Projector identities for a valence-bond solid on an open chain of four sites

H is a sum over bonds i–j of polynomials in x = Sᵢ·Sⱼ (ħ = 1). Enclose its lowest eigenvalue E₀ for
  (a) spins 3/2, 2, 2, 3/2, with 2x on 1–2, 3–4; x⁴ + 14x³ + 63x² + 90x on 2–3
  (b) spins 3/2, 2, 2, 3/2, with 2x on 1–2, 3–4; x⁴ + 14x³ + 63x² + 91x on 2–3
  (c) spins 3/2, 2, 2, 3/2, with 2x on 1–2, 3–4; x⁴ + 14x³ + 63x² + 92x on 2–3

(a) On a bond of total spin S, x = [S(S+1) − sᵢ(sᵢ+1) − sⱼ(sⱼ+1)]/2, which gives each term's whole spectrum:
bonds | S | x | term
1–2, 3–4 | 1/2, 3/2, 5/2, 7/2 | −9/2, −3, −1/2, 3 | −9, −6, −1, 6
2–3 | 0, 1, 2, 3, 4 | −6, −5, −3, 0, 4 | 0, 0, 0, 0, 2520
The least values give E₀ ≥ 2·(−9) = −18.

Following Affleck, Kennedy, Lieb and Tasaki, split each spin s into 2s spins ½, put m singlets on each bond, and symmetrize each site. A bond then has S ≤ sᵢ + sⱼ − m. In the valence-bond state,
  1–2, 3–4: m = 3 and S ≤ 1/2, so x = −9/2 and the term is −9
  2–3: m = 1 and S ≤ 3, so x(x + 6)(x + 5)(x + 3) = x⁴ + 14x³ + 63x² + 90x vanishes and the term is 0
This gives ⟨H⟩ = 2·(−9) = −18. The bounds meet, so E₀ = −18.

(b) The spectra are
bonds | S | x | term
1–2, 3–4 | 1/2, 3/2, 5/2, 7/2 | −9/2, −3, −1/2, 3 | −9, −6, −1, 6
2–3 | 0, 1, 2, 3, 4 | −6, −5, −3, 0, 4 | −6, −5, −3, 0, 2524
The least values give E₀ ≥ 2·(−9) − 6 = −24.

Expanding this state in coherent states shows that its ⟨x⟩ is (sᵢ + 1)(sⱼ + 1) times the mean of Ωᵢ·Ωⱼ for unit vectors with the weight Π(1 − Ωᵢ·Ωⱼ)ᵐ. On a bond in no loop, that mean is −m/(m + 2). In the valence-bond state,
  1–2, 3–4: m = 3 and S ≤ 1/2, so x = −9/2 and the term is −9
  2–3: m = 1 and S ≤ 3, so x(x + 6)(x + 5)(x + 3) = x⁴ + 14x³ + 63x² + 90x vanishes and the term is x, with ⟨x⟩ = 3·3·(−1/3) = −3
This gives ⟨H⟩ = 2·(−9) − 3 = −21.

Hence −24 ≤ E₀ ≤ −21, a gap of 30% of the combined range of the leftover multiples of x (10). Numerically (uncertified) E₀ ≈ −21.6378, so the lower bound has 79% of the slack.

(c) The spectra are
bonds | S | x | term
1–2, 3–4 | 1/2, 3/2, 5/2, 7/2 | −9/2, −3, −1/2, 3 | −9, −6, −1, 6
2–3 | 0, 1, 2, 3, 4 | −6, −5, −3, 0, 4 | −12, −10, −6, 0, 2528
The least values give E₀ ≥ 2·(−9) − 12 = −30.

In the valence-bond state,
  1–2, 3–4: m = 3 and S ≤ 1/2, so x = −9/2 and the term is −9
  2–3: m = 1 and S ≤ 3, so x(x + 6)(x + 5)(x + 3) = x⁴ + 14x³ + 63x² + 90x vanishes and the term is 2x, with ⟨x⟩ = 3·3·(−1/3) = −3
This gives ⟨H⟩ = 2·(−9) − 6 = −24.

Hence −30 ≤ E₀ ≤ −24, a gap of 30% of the combined range of the leftover multiples of x (20). Numerically E₀ ≈ −26.0925, so the lower bound has 65% of the slack.